Two protons and five neutrons in the 0g9/2 shell with an attraction in J = 6 pairs alone: bounds on the lowest I = 1/2, T = 3/2 level

Two protons and five neutrons occupy one j = 9/2 orbit, a finite basis of 20 states. In MeV,
H = −n₆,
where n_J counts the pairs of angular momentum J = 0, …, 9 (isospin 1 for even J, 0 for odd). The lowest level thus has as many J = 6 pairs as its quantum numbers permit. Bound E, the lowest of the 13 levels with total spin I = 1/2 and isospin T = 3/2.

Bounds are rounded outwards (lower ones down, upper ones up), and the certificate's collected terms down. Gaps and percentages come from the printed numbers.

⟨H⟩ depends only on the mean n_J ≥ 0, so minimizing it under any conditions that every state obeys bounds E from below. There are 7·6/2 = 21 pairs, so E ≥ 21·(−1) = −21. Written as a sum over pairs, T² fixes Y = n₀ + n₂ + n₄ + n₆ + n₈ at T(T + 1)/2 + 3·7·5/8 = 15. Likewise I² fixes X = 2 n₁ + 6 n₂ + 12 n₃ + 20 n₄ + 30 n₅ + 42 n₆ + 56 n₇ + 72 n₈ + 90 n₉ at I(I + 1) + 7·5·j(j + 1) = 3/4 + 3465/4 = 867. These sum rules give −15.00, at n₅ = 99/26, n₆ = 15 and n₇ = 57/26.

The square of the rank-k multipole operator (k = 2, …, 9) can't be negative. Recoupled into pairs, it is G_k = 7 + 2 Σ R_k(J) n_J ≥ 0, with R_k(J) = −10(−1)^J{9/2 9/2 J; 9/2 9/2 k} (a 6j symbol). The isovector one (k ≥ 1) is G′_k = 21 + 2 (Σ_(J even) − 3 Σ_(J odd)) R_k(J) n_J ≥ 0. The SO(5) quasi-spin Casimir gives n₀ = [(7 − v)(19 − v)/4 + t(t + 1) − 15/4]/10 at seniority v and reduced isospin t. State counting allows (v, t) = (3, 1/2), (5, 5/2), (5, 3/2), (5, 1/2) and (7, 3/2), with n₀ = 13/10, 6/5, 7/10, 2/5 and 0, so n₀ ≤ 13/10.

Of these 18 inequalities the minimum violates two. Each step imposes the violated one that raises the bound most. Bounds come from the unrounded minima.
1. G₆ = 7 + (858 n₀ + 130 n₁ − 416 n₂ − 160 n₃ + 328 n₄ + 104 n₅ − 365 n₆ + 247 n₇ − 75 n₈ + 9 n₉)/429 is −93/26 there. Imposing G₆ ≥ 0 gives E ≥ −14.09, at n₀ = 11/12, n₁ ≈ 1.12, n₆ = 169/12 and n₇ ≈ 4.88. In its place, G₂ (which was −12) would give no gain.
2. G₂ = 7 + (66 n₀ + 58 n₁ + 43 n₂ + 23 n₃ + n₄ − 19 n₅ − 32 n₆ − 32 n₇ − 12 n₈ + 36 n₉)/33 is −7.59 there. Imposing G₂ ≥ 0 gives E ≥ −13.64, at n₀ ≈ 1.37, n₁ ≈ 1.97, n₆ ≈ 13.63, n₇ ≈ 2.12 and n₉ ≈ 1.91. In its place, G₇ (which was −1.6) would give −13.72.
3. G₇ = 7 − (43758 n₀ − 5746 n₁ − 21216 n₂ + 11424 n₃ + 11288 n₄ − 19176 n₅ + 12597 n₆ − 4603 n₇ + 927 n₈ − 81 n₉)/21879 is −2.6 there. Imposing G₇ ≥ 0 gives E ≥ −12.55, at n₀ ≈ 1.73, n₂ ≈ 0.690, n₅ ≈ 3.44, n₆ ≈ 12.55, n₈ ≈ 0.0280 and n₉ ≈ 2.56. In its place, n₀ ≤ 13/10 would give −13.57.
4. G₅ = 7 − (858 n₀ + 338 n₁ − 247 n₂ − 387 n₃ − 17 n₄ + 339 n₅ + 104 n₆ − 376 n₇ + 204 n₈ − 36 n₉)/429 is −1.62 there. Imposing G₅ ≥ 0 gives E ≥ −12.44, at n₀ ≈ 1.63, n₁ ≈ 0.180, n₂ ≈ 0.933, n₅ ≈ 2.61, n₆ ≈ 12.44, n₇ ≈ 0.846 and n₉ ≈ 2.37. In its place, n₀ ≤ 13/10 would give −12.49.
5. Imposing n₀ ≤ 13/10 gives E ≥ −12.43, at n₀ = 13/10, n₁ ≈ 0.475, n₂ ≈ 0.628, n₄ ≈ 0.644, n₅ ≈ 2.56, n₆ ≈ 12.43, n₇ ≈ 0.474 and n₉ ≈ 2.49.
Now all 18 hold. For a certificate, subtract the conditions with rounded multipliers, collect terms, and give all 21 pairs the lowest coefficient:
H ≥ H − 0.5384 G₆ − 0.1616 G₂ − 0.4989 G₇ − 0.07213 G₅ − 0.02191 (13/10 − n₀) − 0.2927 (Y − 15) − 0.003703 (X − 867)
≥ −1.3247 − 0.5288 n₀ − 0.5288 n₁ − 0.5288 n₂ + 0.2391 n₃ − 0.5288 n₄ − 0.5289 n₅ − 0.5288 n₆ − 0.5289 n₇ − 0.3510 n₈ − 0.5288 n₉
≥ −1.3247 − 21·0.5289 ≥ −12.44. The unrounded certificate, which isn't printed, proves the stronger −12.43.
Leaving out one group at a time, the linear program falls to −15.00 without the even-rank G_k, to −13.55 without the odd-rank G_k and to −12.44 without seniority, and can spare the G′_k.

Trial states in this sector bound E from above. One of greatest G₂, with n_J ≈ 0.65, 0.66, 3.34, 0.96, 3.85, 0.85, 2.77, 0.56, 4.40, 2.97, gives E ≤ −2.77. The best I = 1/2, T = 3/2 vector in 714 determinants (0.4 s), with n_J ≈ 0.35, 0.71, 1.62, 1.07, 2.58, 1.53, 6.57, 1.51, 3.87, 1.18, gives E ≤ −6.57. The best vector's excess of 5.87 MeV over −12.44 comes from the certificate's terms (multiplier times value in the unrounded state), led by 0.4989·3.87 for G₇ (33%), 0.5384·2.93 for G₆ (27%), 0.768·1.07 for n₃ (14%), 0.1779·3.87 for n₈ (12%) and 0.1616·3.05 for G₂ (8%).

For O of the form a†a†a† (T1) or a†a†a (T2), the three-body terms of O†O + OO† ≥ 0 cancel, which leaves 49 matrix conditions on the n_J, of size ≤ 10. Step 5 violates 13, above all T2 at rank 13/2 and isospin 1/2. That one implies −4 n₀ + 16 n₁ + 58 n₂ + 58 n₃ + 29 n₄ − 16 n₅ − 25 n₆ + 35 n₇ + 3 n₈ + 34 n₉ ≥ 0, where step 5 has −193, and this cut alone gives −11.91. With all 49, a minimum (uncertified) has n_J ≈ 1.08, 0.66, 1.68, 0.03, 1.52, 0.93, 9.96, 2.07, 0.76, 2.31.
conditions | E ≥ | gap | time
sum rules | −15.00 | 376% | <1 ms
linear program | −12.43 | 262% | 2 ms
+ T1 | −12.43 | 262% | 20 ms
+ T2 | −9.96 | 151% | 70 ms
Gaps to the upper bound are shares of the 2.24 MeV of binding below −4.33, the mean energy of all T = 3/2 states. So −9.96 ≤ E ≤ −6.57 MeV, with the lower bound from the T2 row, whose own certificate isn't printed.

Nearby spins have these numbers of levels, two lower bounds and upper bound.
I | levels | linear program | + T1, T2 | E ≤
1/2 | 13 | −12.43 | −9.96 | −6.57
3/2 | 24 | −12.43 | −9.98 | −7.87
5/2 | 35 | −12.41 | −9.95 | −7.67
7/2 | 43 | −12.38 | −9.90 | −7.73
9/2 | 49 | −12.35 | −9.84 | −8.04
11/2 | 52 | −12.30 | −9.76 | −8.01
13/2 | 54 | −12.24 | −9.67 | −7.79
15/2 | 51 | −12.14 | −9.55 | −8.11
The lowest T = 3/2 level lies at or below −8.11. Run on all 21 possible spins, listed or not, the linear program excludes none. Adding T1 and T2 leaves I ≤ 27/2, the least bound among the rest being −7.96 at I = 29/2.